Density-matrix bounds for HSiO⁻ as the orbital space grows

The model geometry is Cs, with these bond lengths in Å: Si–O 1.58; Si–H 1.65. Angle: H–Si–O 107°. H(M) is the Coulomb Hamiltonian of 10 electrons in the 5 highest filled orbitals of restricted Hartree–Fock/def2-SVP and the first M − 5 of their MP2 natural virtual orbitals, with 7 inner orbitals (6 a′, 1 a″) kept full. This finite model is defined by its integrals in double precision, and its lower bounds say nothing about the continuum.

Orbitals (Cs labels; main atomic weights; outer means beyond the valence shells):
1 (a′): σ(Si–O, Si–H); Si 3s 39%, O 2p 30%, H 1s 20%
2 (a′): σ(Si–O, Si–H); O 2p 58%, Si 3p 20%
3 (a′): mixed; O 2p 72%, Si 3p 12%
4 (a″): π(Si–O); O 2p 79%, Si 3p 20%
5 (a′): mixed; Si 3p 36%, Si 3s 23%, H 1s 19%
6 (a″): π*(Si–O); Si 3p 72%, O 2p 20%
7 (a′): σ*(Si–H); Si 3p 40%, H 1s 18%, non-valence 34%
8 (a′): partly outer
9 (a′), 10 (a″), 11 (a′): outer

E(M) is its lowest singlet eigenvalue, in millihartree (mEh) from the Hartree–Fock determinant Φ, at −364.1901 hartree. How tight are the lower bounds at M = 6, 7, 8, 9, 10 and 11, and does a bound for one space hold in the next?

Energy bounds are rounded outwards (lower ones down, upper ones up), and the tabulated MP2, CCSD and CCSD(T) energies towards E. The gaps and percentages that follow come from the printed numbers, and are rounded up where marked ≤.

⟨H⟩ is linear in the one- and two-electron density matrices (the moments), so its minimum under conditions that every state obeys is a lower bound, here certified in interval arithmetic. The minimizing moments are called the optimum. With annihilators a, occupations n = a†a and their total N, ⟨B†B⟩ ≥ 0 for any linear combination B of monomials aa (D), a†a† (Q) or a†a (G). For aaa (T1) or a†aa (T2), the three-electron terms cancel in ⟨B†B + BB†⟩ ≥ 0. The moments are spin-invariant, and obey the sum rules ⟨X(N − 10)⟩ = ⟨XS_z⟩ = 0 for X = 1 or a†a.

The MP2 occupations of orbitals 6 to 11 are 0.053, 0.032, 0.027, 0.011, 0.0085, 0.0080. Full CI gives the trial states Ψ, which are numerically exact.
M | determinants | totally symmetric singlet functions | distinct moments | E ≤
6 | C(6,5)² = 36 | 13 | 204 | −24.7183
7 | C(7,5)² = 441 | 106 | 365 | −54.4324
8 | C(8,5)² = 3,136 | 616 | 616 | −93.676
9 | C(9,5)² = 15,876 | 2,744 | 990 | −109.39
10 | C(10,5)² = 63,504 | 9,800 | 1,391 | −126.79
11 | C(11,5)² = 213,444 | 30,744 | 2,041 | −135.31

Lower bounds, each with its gap over the correlation energy −E(M) and its seconds (– was not run):
M | DQ | DQG | DQG+T1 | DQG+T1+T2
6 | −24.7184 (≤ 0.00041%, 0.06) | −24.7184 (≤ 0.00041%, 0.1) | −24.7184 (≤ 0.00041%, 0.2) | −24.7184 (≤ 0.00041%, 0.9)
7 | −169.3 (211%, 0.1) | −56.61 (4.0%, 0.3) | −56.123 (3.1%, 0.6) | −54.5279 (0.18%, 3.7)
8 | −547 (484%, 0.3) | −99.70 (6.4%, 0.8) | −97.75 (4.3%, 0.9) | −93.994 (0.34%, 6.3)
9 | −818 (648%, 0.6) | −120.65 (10%, 1.0) | −115.08 (5.2%, 2.6) | –
10 | −1254 (889%, 2.6) | −145.22 (15%, 3.4) | −134.92 (6.4%, 8.5) | –
11 | −1773 (1210%, 3.8) | −157.4 (16%, 5.2) | −145.93 (7.8%, 16) | –
At M = 6 there are only two holes, for which Q is exact.

At M = 7 (moments are uncertified), the DQG optimum violates T2, for example on orbitals 4 [π(Si–O)], 6 [π*(Si–O)] and 7 [σ*(Si–H)]. Take B₁ = a†₇↓a₇↑a₄↑ and B₂ = a†₆↓a₆↑a₄↑ (braces are anticommutators).
rounded mean of | Ψ | DQG
{B₁†, B₁} = n₄↑n₇↑(1−n₇↓) + (1−n₄↑)(1−n₇↑)n₇↓ = n₇↓ + n₄↑n₇↑ − n₄↑n₇↓ − n₇↑n₇↓ | 0.00846 | 0.00790
{B₂†, B₂} = n₄↑n₆↑(1−n₆↓) + (1−n₄↑)(1−n₆↑)n₆↓ | 0.00034 | 0.00023
{B₁†, B₂} = [n₄↑ + (1−n₄↑)]a†₆↓a†₇↑a₇↓a₆↑ = a†₆↓a†₇↑a₇↓a₆↑ | −0.00162 | −0.00171
In the last column the cross term's size exceeds the Cauchy–Schwarz limit √(0.00790×0.00023) = 0.00135. For B = B₁ + 4B₂, ⟨B†B + BB†⟩ = 0.00790 + 16×0.00023 − 8×0.00171 = −0.00210, against 0.00094 in Ψ. Alone, this 2×2 block gains next to nothing.

At M = 8, the DQG optimum violates T1, for example on orbitals 2 [σ(Si–O, Si–H)], 3, 5 [mixed] and 7 [σ*(Si–H)]. Take B₁ = a₇↑a₅↑a₂↑ and B₂ = a₇↑a₃↑a₂↑.
rounded mean of | Ψ | DQG
{B₁†, B₁} = n₂↑n₅↑n₇↑ + (1−n₂↑)(1−n₅↑)(1−n₇↑) = 1 − n₂↑ − n₅↑ − n₇↑ + n₂↑n₅↑ + n₂↑n₇↑ + n₅↑n₇↑ | 0.00634 | 0.00539
{B₂†, B₂} = n₂↑n₃↑n₇↑ + (1−n₂↑)(1−n₃↑)(1−n₇↑) | 0.00363 | 0.00225
{B₁†, B₂} = [n₂↑n₇↑ − (1−n₂↑)(1−n₇↑)]a†₅↑a₃↑ = −(1 − n₂↑ − n₇↑)a†₅↑a₃↑ | 0.00388 | 0.00394
In the last column the cross term's size exceeds the Cauchy–Schwarz limit √(0.00539×0.00225) = 0.00348. For B = B₁ − 2B₂, ⟨B†B + BB†⟩ = 0.00539 + 4×0.00225 − 4×0.00394 = −0.00137, against 0.00534 in Ψ. Alone, this 2×2 block gives E ≥ −99.68, closing 0.3% of the gap.

At M = 8, the DQG optimum violates T2, for example on orbitals 2 [σ(Si–O, Si–H)], 3 [mixed], 4 [π(Si–O)], 5 [mixed], 6 [π*(Si–O)] and 7 [σ*(Si–H)]. Take B₁ = a†₅↓a₇↑a₄↑, B₂ = a†₃↓a₇↑a₄↑, B₃ = a†₂↓a₇↑a₄↑ and B₄ = a†₇↓a₇↑a₆↑.
rounded mean of | Ψ | DQG
{B₁†, B₁} = n₄↑(1−n₅↓)n₇↑ + (1−n₄↑)n₅↓(1−n₇↑) = n₅↓ − n₄↑n₅↓ + n₄↑n₇↑ − n₅↓n₇↑ | 0.0225 | 0.0266
{B₂†, B₂} = (1−n₃↓)n₄↑n₇↑ + n₃↓(1−n₄↑)(1−n₇↑) | 0.0223 | 0.0262
{B₃†, B₃} = (1−n₂↓)n₄↑n₇↑ + n₂↓(1−n₄↑)(1−n₇↑) | 0.0218 | 0.0250
{B₄†, B₄} = n₆↑n₇↑(1−n₇↓) + (1−n₆↑)(1−n₇↑)n₇↓ | 0.0073 | 0.0046
{B₁†, B₂} = −[n₄↑n₇↑ − (1−n₄↑)(1−n₇↑)]a†₃↓a₅↓ = (1 − n₄↑ − n₇↑)a†₃↓a₅↓ | −0.0004 | −0.0001
{B₁†, B₃} = −[n₄↑n₇↑ − (1−n₄↑)(1−n₇↑)]a†₂↓a₅↓ = (1 − n₄↑ − n₇↑)a†₂↓a₅↓ | 0.0004 | 0.0000
{B₁†, B₄} = [n₇↑ + (1−n₇↑)]a†₄↑a†₇↓a₆↑a₅↓ = a†₄↑a†₇↓a₆↑a₅↓ | −0.0058 | −0.0063
{B₂†, B₃} = −[n₄↑n₇↑ − (1−n₄↑)(1−n₇↑)]a†₂↓a₃↓ = (1 − n₄↑ − n₇↑)a†₂↓a₃↓ | 0.0005 | 0.0006
{B₂†, B₄} = [n₇↑ + (1−n₇↑)]a†₄↑a†₇↓a₆↑a₃↓ = a†₄↑a†₇↓a₆↑a₃↓ | 0.0082 | 0.0084
{B₃†, B₄} = [n₇↑ + (1−n₇↑)]a†₄↑a†₇↓a₆↑a₂↓ = a†₄↑a†₇↓a₆↑a₂↓ | 0.0056 | 0.0056
For B = B₁ − B₂ − B₃ + 4B₄, the last column gives ⟨B†B + BB†⟩ = 0.0266 + 0.0262 + 0.0250 + 16×0.0046 + 2×0.0001 − 2×0.0000 − 8×0.0063 + 2×0.0006 − 8×0.0084 − 8×0.0056 = −0.0096, against 0.0276 in Ψ. Alone, this 4×4 block gives E ≥ −99.66, closing 0.7% of the gap.

At M = 9, the DQG optimum violates T1, for example on orbitals 1, 2 [σ(Si–O, Si–H)], 3 [mixed], 4 [π(Si–O)] and 8 [partly outer]. Take B₁ = a₈↑a₄↑a₁↑, B₂ = a₈↑a₄↑a₃↑ and B₃ = a₈↑a₄↑a₂↑.
rounded mean of | Ψ | DQG
{B₁†, B₁} = n₁↑n₄↑n₈↑ + (1−n₁↑)(1−n₄↑)(1−n₈↑) = 1 − n₁↑ − n₄↑ − n₈↑ + n₁↑n₄↑ + n₁↑n₈↑ + n₄↑n₈↑ | 0.0072 | 0.0056
{B₂†, B₂} = n₃↑n₄↑n₈↑ + (1−n₃↑)(1−n₄↑)(1−n₈↑) | 0.0071 | 0.0052
{B₃†, B₃} = n₂↑n₄↑n₈↑ + (1−n₂↑)(1−n₄↑)(1−n₈↑) | 0.0065 | 0.0046
{B₁†, B₂} = [n₄↑n₈↑ − (1−n₄↑)(1−n₈↑)]a†₁↑a₃↑ = −(1 − n₄↑ − n₈↑)a†₁↑a₃↑ | −0.0025 | −0.0028
{B₁†, B₃} = [n₄↑n₈↑ − (1−n₄↑)(1−n₈↑)]a†₁↑a₂↑ = −(1 − n₄↑ − n₈↑)a†₁↑a₂↑ | 0.0028 | 0.0029
{B₂†, B₃} = [n₄↑n₈↑ − (1−n₄↑)(1−n₈↑)]a†₃↑a₂↑ = −(1 − n₄↑ − n₈↑)a†₃↑a₂↑ | 0.0033 | 0.0040
For B = B₁ + B₂ − B₃, the last column gives ⟨B†B + BB†⟩ = 0.0056 + 0.0052 + 0.0046 − 2×0.0028 − 2×0.0029 − 2×0.0040 = −0.0040, against 0.0036 in Ψ. Alone, this 3×3 block gives E ≥ −120.57, closing 0.7% of the gap.

The best bounds enclose the fall in E at each step. The last two columns name the first trial state that lies below the smaller space's lower bound.
step | at least | at most | undercuts DQG | undercuts DQ
6 → 7 | −24.7184 − (−54.4324) = 29.714 | −24.7183 − (−54.5279) = 29.8096 | M = 7 | M = 7
7 → 8 | −54.5279 − (−93.676) = 39.1481 | −54.4324 − (−93.994) = 39.5616 | M = 8 | none here
8 → 9 | −93.994 − (−109.39) = 15.396 | −93.676 − (−115.08) = 21.404 | M = 9 | none here
9 → 10 | −115.08 − (−126.79) = 11.71 | −109.39 − (−134.92) = 25.53 | M = 10 | none here
10 → 11 | −134.92 − (−135.31) = 0.39 | −126.79 − (−145.93) = 19.14 | none here | none here
So a bound does not carry over: the best one for M = 6, 7, 8, 9 or 10 is provably false in the next space.

Floating-point approximations, and the side of E(M) on which the bounds put them:
M | MP2 | CCSD | CCSD(T)
6 | −15.9 above | −24.7183 undecided | −24.7183 undecided
7 | −46.2 above | −53.09 above | −54.20 above
8 | −93.93 undecided | −91.3 above | −93.33 above
9 | −106.0 above | −107.1 above | −108.83 above
10 | −117.3 above | −124.1 above | −126.03 above
11 | −124.8 above | −132.3 above | −134.50 above
With all 25 virtual orbitals, MP2 gives −228.0.